Bounds on ground-state correlations in the t–J model on the frustrated diamond chain at n = 2/3

Spin-½ electrons move on an infinite one-dimensional lattice with sites A, B and C in each cell, and the operators c are projected so that no site is doubly occupied. Each cell's bonds, with the far end's cell offset in brackets, are of two types:
  α (sides): A–B, A–C, B–A(1), C–A(1), with t = −1, J = 2
  β (short diagonals): B–C, with t = −0.3, J = 0.18
Coordination numbers are 4 for A, and 3 for B and C.

  H = Σ_bonds [−t T_ij + J(S_i·S_j − (1/4) n_i n_j)],

with T_ij = Σ_σ (c†_iσ c_jσ + h.c.), n_i = n_i↑ + n_i↓ and S_i the spin at i. There are n = 2/3 electrons per site, or 2 per cell, and e is the ground-state energy per site. What can be proved about ⟨n(A0) n(B0)⟩ and ⟨T(B0,C0)⟩ and about other local means, in any ground state averaged over the translations and point symmetries of H? Sites are named by position, so B1 is site B of cell 1.

Bounds and proved ranges are rounded outwards (lower ends down, upper ends up). Percentages and ratios come from the printed numbers.

Averaging also over spin rotations changes none of the means bounded here. The state's expectation values (moments) have the given density, and obey four more kinds of constraint. Minimizing and maximizing a mean over all symmetric moments that do so is a semidefinite program, whose dual certifies the range.

Positivity: ⟨O†O⟩ ≥ 0 for every O on one bond, and for all linear combinations of the following. Operators are taken from windows: those of radius 0 to 5, counted in bonds, around the site B0 hold 1, 4, 8, 10, 14 and 16 sites. The largest supplies c_i. That of radius 2 supplies S_i; n_i; c†_i c_j; c_i c_j; ñ_i c_j; S_i c_j; S_i S_j. Here a pair i, j is a bond; ñ_i = n_i − 2/3. Adjoints and all spin components are included. Positivity is also imposed for all O on the sites A0 B0 C0 A1 B1. These involve 768 moments and give e ≥ −1.3138.

Energy: a ground state lies below every trial state. Uncorrelated sites, filled at random, have energy −409/1350. A Fermi sea with one fixed spin direction on each site (hardly any net spin, densities that differ by up to 0.81 on equivalent sites) gives e ≤ −0.8980. Matrix-product states of bond dimension 16 and 40 give e ≤ −1.2445 and −1.2446. So the moments' energy is held below −1.2446.

Stationarity: ⟨[H, O]⟩ = 0 for every number-conserving O. A search among O of low degree gave 13 independent equations with no new moments, raising the bound to −1.3119. An example follows. We write S_ij = ½ c†_i σ c_j + h.c. (σ being the Pauli matrices).
O = Σ_σ c†_iσ c_jσ − h.c., with i = B1, j = A1, gives after merging equivalent terms
  2⟨n(A1)⟩ − 2⟨n(B1)⟩ + 0.3⟨T(A1,B1)⟩ − ⟨T(B1,C1)⟩ + ⟨T(A1,A2)⟩ − ⟨T(B0,B1)⟩ − ⟨T(C0,B1)⟩ + 0.5⟨n(A1) T(B1,C1)⟩ + 0.305⟨n(B1) T(A1,C1)⟩ − 2⟨S(A1)·S(B1,C1)⟩ − 1.22⟨S(B1)·S(A1,C1)⟩ − 0.5⟨n(A1) T(B1,A2)⟩ − 0.5⟨n(B1) T(A1,A2)⟩ + 2⟨S(A1)·S(B1,A2)⟩ + 2⟨S(B1)·S(A1,A2)⟩ + 0.5⟨n(B0) T(A1,B1)⟩ + 0.5⟨n(A1) T(B0,B1)⟩ − 2⟨S(B0)·S(A1,B1)⟩ − 2⟨S(A1)·S(B0,B1)⟩ + 0.5⟨n(C0) T(A1,B1)⟩ + 0.5⟨n(A1) T(C0,B1)⟩ − 2⟨S(C0)·S(A1,B1)⟩ − 2⟨S(A1)·S(C0,B1)⟩ = 0.
Without stationarity, the moments found at the lowest and highest ⟨n(A0) n(B0)⟩ make it −0.72 and 0.13.

Stability: the state is a ground state of H − μN for some chemical potential μ, so ⟨O†[H − μN, O]⟩ ≥ 0. This is imposed for linear combinations of one-site operators from the window of radius 2. Since μ is unknown, they have to conserve N. For Hermitian O it is the sum rule ⟨[O, [H, O]]⟩ ≥ 0:
  O = n(A0) gives −4⟨T(A0,B0)⟩ ≥ 0;
  O = Sᶻ(A0) gives −⟨T(A0,B0)⟩ − (16/3)⟨S(A0)·S(B0)⟩ ≥ 0.

The table has the proved ranges as constraints are added, and then as some are weakened again.
constraints | ⟨n(A0) n(B0)⟩ | ⟨T(B0,C0)⟩ | seconds
single bonds and energy | 0.130 to 0.667 | −1.000 to 1.000 | <0.1
positivity and energy | 0.368 to 0.556 | −0.694 to 0.672 | 5
+ stationarity | 0.405 to 0.553 | −0.683 to 0.650 | 5
+ stability | 0.405 to 0.553 | −0.683 to 0.650 | 5
all four, with the mean-field ceiling −0.8980 | 0.299 to 0.667 | −0.934 to 0.864 | 4
no energy ceiling | 0.155 to 0.667 | −0.934 to 0.864 | 4
no energy ceiling and no stability | 0.116 to 0.667 | −0.934 to 1.000 | 4
For ⟨n(A0) n(B0)⟩, stationarity narrows the range by 21%. With no ceiling it is 3.5 times as wide, and there stability cuts 7.1% of the range. For ⟨T(B0,C0)⟩, stationarity narrows the range by 2.4%. With no ceiling it is 1.3 times as wide, and there stability cuts 7.0% of the range.

With all constraints, the proved ranges are these, beside uncertified values.
mean | bonds apart | proved range | best trial state | mean field
⟨n(B0)⟩ | 0 | 0.557 to 0.660 | 0.591 | 0.593
⟨n(A0)⟩ | 0 | 0.680 to 0.886 | 0.818 | 0.814
⟨T(B0,C0)⟩ | 1 | −0.683 to 0.650 | 0.129 | 0.000
⟨T(A0,B0)⟩ | 1 | −0.443 to −0.191 | −0.315 | −0.262
⟨T(A0,A1)⟩ | 2 | −0.227 to 0.352 | 0.011 | −0.128
⟨T(B0,B1)⟩ | 2 | −0.338 to 0.665 | 0.192 | 0.064
⟨S(A0)·S(B0)⟩ | 1 | −0.232 to −0.144 | −0.200 | −0.091
⟨S(B0)·S(C0)⟩ | 1 | −0.169 to 0.128 | 0.079 | −0.046
⟨S(A0)·S(A1)⟩ | 2 | −0.123 to 0.179 | 0.060 | 0.165
⟨S(B0)·S(C1)⟩ | 2 | −0.192 to 0.126 | −0.013 | −0.046
⟨n(A0) n(B0)⟩ | 1 | 0.405 to 0.553 | 0.453 | 0.448
⟨n(B0) n(C0)⟩ | 1 | 0.159 to 0.543 | 0.424 | 0.186
⟨n(A0) n(A1)⟩ | 2 | 0.439 to 0.792 | 0.662 | 0.659
⟨n(B0) n(B1)⟩ | 2 | 0.138 to 0.542 | 0.242 | 0.515

The sign of the spin correlation is antiferromagnetic for ⟨S(A0)·S(B0)⟩, and left open for ⟨S(B0)·S(C0)⟩, ⟨S(A0)·S(A1)⟩ and ⟨S(B0)·S(C1)⟩. The ranges prove, for instance, ⟨n(A0)⟩ > ⟨n(B0)⟩. They exclude the mean-field value of ⟨S(A0)·S(B0)⟩. The energy itself is known to 7.1% of the 0.9416 gained over the uncorrelated sites: −1.3119 ≤ e ≤ −1.2446.